The anatomy of a DQG certificate for carbon suboxide (C₃O₂), (12e, 10o)

The model geometry is linear, with these bond lengths in Å: C1–O1, C3–O2 1.16; C1–C2, C2–C3 1.27. H is the Coulomb Hamiltonian of 12 electrons in the 10 natural orbitals of a ¹Ag CASSCF/cc-pVDZ solution, with 11 inner orbitals (6 ag, 5 b₁u) kept full. This finite model is defined by its integrals in double precision, and its lower bounds say nothing about the continuum.

Orbitals (D2h labels; main atomic weights):
1 (b₂u), 2 (b₃u): π(C–O, C–C); C1/C3 2p 49%, C2 2p 36%
3 (b₂g), 4 (b₃g): π(C–O); O 2p 67%, C1/C3 2p 32%
5 (b₂u), 6 (b₃u): nonbonding π; O 2p 71%, C2 2p 28%
7 (b₂g), 8 (b₃g): π*(C–O); C1/C3 2p 66%, O 2p 31%
9 (b₂u), 10 (b₃u): π*(C–O, C–C); C1/C3 2p 47%, C2 2p 31%, non-valence 10%

The determinant Φ with occupations |2222220000⟩ lies at −263.2932 hartree. E is H's lowest singlet eigenvalue, in millihartree (mEh) from there, and −E will be called the correlation energy. Which spin and symmetry blocks of the D, Q and G conditions carry the lower bound, and which squares hold its slack?

Energy bounds are rounded outwards (lower ones down, upper ones up). The gaps and percentages that follow come from the printed numbers, except the channels' shares in Φ and Ψ, which are rounded to add up to 100%.

⟨H⟩ is linear in the one- and two-electron density matrices (the moments), so its minimum under conditions that every state obeys is a lower bound, here certified in interval arithmetic. The minimizing moments are called the optimum. With annihilators a, occupations n = a†a and their total N, ⟨B†B⟩ ≥ 0 for any linear combination B of monomials aa (D), a†a† (Q) or a†a (G). The moments are spin-invariant, and obey the sum rules ⟨X(N − 12)⟩ = ⟨XS_z⟩ = 0 for X = 1 or a†a. So the 12 electrons form 21 singlet and 45 triplet pairs, and the 8 holes 10 and 18. The singlet operators are P(p,q) = (a_p↑a_q↓ + a_q↑a_p↓)/√2, P(p,p) = a_p↑a_p↓ and C(p,q) = (a†_p↑a_q↑ + a†_p↓a_q↓)/√2, and the triplets are represented by R(p,q) = a_p↑a_q↑ and M(p,q) = a†_p↑a_q↓. Each condition thus splits into a singlet and a triplet channel, which are matrices with a row for each operator.

Full CI (3,540 ¹Ag functions) gives a state Ψ with the leading weights |2222220000⟩ 0.883, |2222111100⟩ 0.021, |2222202000⟩ 0.0080, |2222020200⟩ 0.0080, |2211221100⟩ 0.0068, |2221120110⟩ 0.0056 and occupations 1.979, 1.979, 1.961, 1.961, 1.936, 1.936, 0.089, 0.089, 0.034, 0.034. Ψ proves E ≤ −165.0 and is numerically exact, so a lower bound's gap to that is its own slack. DQG gives E ≥ −192.3 in 0.9 s, a gap of 27.3 mEh, or 17% of the correlation energy.

The multipliers found write H − L = Σ w B†B, with L the bound and w ≥ 0 in mEh, up to the sum rules and the spin average. So in Φ the squares add up to −L = 192.3 mEh. These are the largest, with the leading terms of each normalized B (all such details are uncertified).
block | terms of B that annihilate Φ | its other terms | w | ⟨B†B⟩ in Φ | product
G singlet Ag | 0.44 C(3,7) + 0.44 C(4,8) + 0.41 C(5,9) + … | −0.16 C(1,1) − 0.16 C(2,2) + 0.12 C(7,3) + 0.12 C(8,4) + 0.11 C(9,5) + … | 1081 | 0.053 | 57.3
G singlet B₁u | 0.35 C(7,10) − 0.35 C(8,9) − 0.35 C(5,8) + … | 0.10 C(7,6) − 0.10 C(8,5) − 0.03 C(9,4) + 0.03 C(10,3) + … | 1817 | 0.022 | 40.0
G singlet B₁u | 0.47 C(1,8) − 0.47 C(2,7) + 0.45 C(3,10) + … | −0.10 C(7,2) + 0.10 C(8,1) − 0.09 C(9,4) + 0.09 C(10,3) + 0.04 C(7,6) + … | 814 | 0.040 | 32.6
G singlet Ag | 0.62 C(1,9) + 0.62 C(2,10) + 0.23 C(5,9) + … | 0.10 C(9,1) + 0.10 C(10,2) + 0.06 C(3,3) + 0.06 C(4,4) + 0.05 C(9,5) + … | 497 | 0.024 | 11.9
That is 74% of the sum.

In Ψ they add up to the gap, and the bound would be exact if every B annihilated Ψ. These are the largest there.
block | terms of B that annihilate Φ | its other terms | w | ⟨B†B⟩ in Ψ | product
G singlet B₁u | 0.35 C(7,10) − 0.35 C(8,9) − 0.35 C(5,8) + … | 0.10 C(7,6) − 0.10 C(8,5) − 0.03 C(9,4) + 0.03 C(10,3) + … | 1817 | 0.0021 | 3.82
G singlet Ag | 0.62 C(1,9) + 0.62 C(2,10) + 0.23 C(5,9) + … | 0.10 C(9,1) + 0.10 C(10,2) + 0.06 C(3,3) + 0.06 C(4,4) + 0.05 C(9,5) + … | 497 | 0.0065 | 3.23
G singlet Ag | 0.44 C(3,7) + 0.44 C(4,8) + 0.41 C(5,9) + … | −0.16 C(1,1) − 0.16 C(2,2) + 0.12 C(7,3) + 0.12 C(8,4) + 0.11 C(9,5) + … | 1081 | 0.0020 | 2.16
G singlet B₁u | 0.47 C(1,8) − 0.47 C(2,7) + 0.45 C(3,10) + … | −0.10 C(7,2) + 0.10 C(8,1) − 0.09 C(9,4) + 0.09 C(10,3) + 0.04 C(7,6) + … | 814 | 0.0020 | 1.63
That is 40% of the sum.

Each channel's share of those two sums, over all its squares before rounding, and the bound without it:
channel | rows | in Φ | in Ψ | E ≥ without it | factor on the gap
D singlet | 55 | 4% | 5% | −193.9 | ×1.06
D triplet | 45 | < 1% | < 1% | −192.5 | ×1.01
Q singlet | 55 | 15% | 12% | −209.1 | ×1.62
Q triplet | 45 | 3% | 7% | −204.4 | ×1.44
G singlet | 100 | 74% | 58% | −1959 | ×65.7
G triplet | 100 | 4% | 18% | −200.2 | ×1.29

Without the G singlet, the optimum violates G, for example on orbitals 7, 8 [π*(C–O)] and 9, 10 [π*(C–O, C–C)]. Take B₁ = a†₉↓a₈↓, B₂ = a†₇↑a₁₀↑ and B₃ = a†₈↑a₉↑.
rounded mean of | Ψ | optimum
B₁†B₁ = n₈↓(1−n₉↓) = n₈↓ − n₈↓n₉↓ | 0.044 | 0.302
B₂†B₂ = (1−n₇↑)n₁₀↑ = n₁₀↑ − n₇↑n₁₀↑ | 0.016 | 0.227
B₃†B₃ = (1−n₈↑)n₉↑ = n₉↑ − n₈↑n₉↑ | 0.016 | 0.227
B₁†B₂ = a†₈↓a₉↓a†₇↑a₁₀↑ = −a†₇↑a†₈↓a₁₀↑a₉↓ | −0.005 | 0.288
B₁†B₃ = a†₈↓a₉↓a†₈↑a₉↑ = a†₈↑a†₈↓a₉↓a₉↑ | 0.007 | −0.332
B₂†B₃ = a†₁₀↑a₇↑a†₈↑a₉↑ = −a†₈↑a†₁₀↑a₉↑a₇↑ | −0.002 | 0.114
For B = B₁ − B₂ + B₃, the last column gives ⟨B†B⟩ = 0.302 + 0.227 + 0.227 − 2×0.288 − 2×0.332 − 2×0.114 = −0.712, against 0.104 in Ψ.

Without the Q singlet, the optimum violates Q, for example on orbitals 2 [π(C–O, C–C)], 6 [nonbonding π] and 7 [π*(C–O)]. Take B₁ = a†₇↑a†₇↓, B₂ = a†₆↑a†₆↓ and B₃ = a†₂↑a†₂↓.
rounded mean of | Ψ | optimum
B₁†B₁ = (1−n₇↑)(1−n₇↓) = 1 − n₇↑ − n₇↓ + n₇↑n₇↓ | 0.928 | 0.918
B₂†B₂ = (1−n₆↑)(1−n₆↓) = 1 − n₆↑ − n₆↓ + n₆↑n₆↓ | 0.011 | 0.014
B₃†B₃ = (1−n₂↑)(1−n₂↓) = 1 − n₂↑ − n₂↓ + n₂↑n₂↓ | 0.003 | 0.006
B₁†B₂ = a₇↓a₇↑a†₆↑a†₆↓ = a†₆↑a†₆↓a₇↓a₇↑ | −0.088 | −0.114
B₁†B₃ = a₇↓a₇↑a†₂↑a†₂↓ = a†₂↑a†₂↓a₇↓a₇↑ | −0.045 | −0.077
B₂†B₃ = a₆↓a₆↑a†₂↑a†₂↓ = a†₂↑a†₂↓a₆↓a₆↑ | 0.005 | −0.005
For B = B₁ + 4B₂ + 4B₃, the last column gives ⟨B†B⟩ = 0.918 + 16×0.014 + 16×0.006 − 8×0.114 − 8×0.077 − 32×0.005 = −0.450, against 0.248 in Ψ.

Without the Q triplet, the optimum violates Q, for example on orbitals 1, 2 [π(C–O, C–C)]. For B = a†₁↑a†₂↑, B†B = (1−n₁↑)(1−n₂↑) = 1 − n₁↑ − n₂↑ + n₁↑n₂↑ has the mean 0.001 in Ψ, but −0.004 in that optimum.

Without the G triplet, the optimum violates G, for example on orbitals 7 [π*(C–O)] and 10 [π*(C–O, C–C)]. Take B₁ = a†₁₀↑a₇↓ and B₂ = a†₇↑a₁₀↓.
rounded mean of | Ψ | optimum
B₁†B₁ = n₇↓(1−n₁₀↑) = n₇↓ − n₇↓n₁₀↑ | 0.0391 | 0.0429
B₂†B₂ = (1−n₇↑)n₁₀↓ = n₁₀↓ − n₇↑n₁₀↓ | 0.0116 | 0.0019
B₁†B₂ = a†₇↓a₁₀↑a†₇↑a₁₀↓ = −a†₇↑a†₇↓a₁₀↓a₁₀↑ | −0.0074 | −0.0140
In the last column the cross term's size exceeds the Cauchy–Schwarz limit √(0.0429×0.0019) = 0.0090. For B = B₁ + 3B₂, ⟨B†B⟩ = 0.0429 + 9×0.0019 − 6×0.0140 = −0.0240, against 0.0991 in Ψ.

Dropping a single symmetry block of G gives these lower bounds, and factors on the gap.
symmetry | rows | singlet | triplet
Ag | 26 | −583 (×15.3) | −196.1 (×1.14)
B₁g | 26 | −196.8 (×1.16) | −193.6 (×1.05)
Au | 24 | −195.8 (×1.13) | −193.3 (×1.04)
B₁u | 24 | −1958 (×65.7) | −196.1 (×1.14)